A one-dimensional complex A₂B with contact forces

The real line holds two bosons A of mass 1 and charge −1 and one particle B of mass 2 and charge 3. H = Σpᵢ²/2mᵢ + Σgᵢⱼδ(xᵢ − xⱼ) over three pairs (ħ = 1), with the charges' products g(AA) = 1 and g(AB) = −3. Is A₂B stable, and where is the bottom E of its spectrum?

Decimal bounds, including those on the margin of stability, are rounded outwards (lower ones down, upper ones up). Percentages come from the printed bounds.

A pair of reduced mass μ has the cusp exp(−κ|x|), with κ = −μg: κ(AA) = −1 × 1/2 = −1/2 and κ(AB) = 3 × 2/3 = 2. So AB is bound at −½ × 2 × 3 = −3.

Hall–Post: the internal kinetic energy is the sum of the pairs' relative ones with weights (mᵢ + mⱼ)/4, and each weight divides that pair's energy. Dropping the AA repulsion leaves E ≥ −2 × 3/(3/4) = −8.

Barta: E is at least the least Hψ/ψ of any positive ψ. The product ψ of the three cusps cancels every δ, and decays in each gap at the rate a = Σκ of the pairs spanning it. With vᵢ = −∂ᵢ ln ψ/mᵢ, the two orderings up to reflection have
ordering | a | v | Hψ/ψ = −Σ½mv² | probability
AAB | 3/2, 4 | −3/2, −5/2, 2 | −9/8 − 25/8 − 4 = −33/4 | 3/7
ABA | 3/2, 3/2 | −3/2, 0, 3/2 | −9/8 − 9/8 = −9/4 | 4/7
The least value, in AAB, proves E ≥ −33/4 = −8.2500. The probabilities go as 1/Πa, halved for ABA with no separate mirror image, and averaging gives E ≤ −135/28 ≤ −4.8214.

The v need not be a gradient. Squaring ∂ᵢ + mᵢvᵢ proves E ≥ −max Σ½mv² whenever the separation speeds of two neighbours, before and after their exchange, add up to at least −2g: −2 for AA and 6 for AB. The optimum rounds to this, with v reversed and negated in mirror images.
ordering | v | Σ½mv²
AAB | −1.1, −2.1, 1.59 | 5.3381
ABA | −2.31, 0, 2.31 | 5.3361
In AAB, for instance, AA has 2 × (−1) = −2 and AB has 3.69 + 2.31 = 6 with ABA. Hence E ≥ −5.3381.

For an upper bound, let the rate in a gap depend freely on the two groups that it separates: a = 1.8 for A–AB and 3.7 for B–A₂.
ordering | probability | v | Σ½mv² | contacts Σga
AAB | 0.4932 | −1.8, −1.9, 1.85 | 6.848 | 1.8 − 11.1 = −9.3
ABA | 0.5068 | −1.8, 0, 1.8 | 3.240 | −5.4 − 5.4 = −10.8
The unrounded entries give E ≤ −5.0412, and sums of 3, 8 and 24 such functions, with identical particles told apart and then symmetrized, give −5.1164, −5.1340 and −5.1365 (0.74 s).

Against E ≤ −5.1365, relative gaps are 56% for Hall–Post, 61% for Barta and 3.9% for the unrounded v, whose bound is −5.3373 (7 ms). Dropping the AA repulsion lowers that to −6.177. Uncertified, the optimum's multipliers (and the trial state) give probability 0.592 (0.529) to AAB and 0.408 (0.471) to ABA, while ⟨δ⟩ is 0.65 (0.83) for AA and 1.89 (1.85) for AB.

Thresholds are −3 for A + AB and 0 for B + A₂. So A₂B is stable, by at least 2.1365 and at most 2.3373, against A + AB.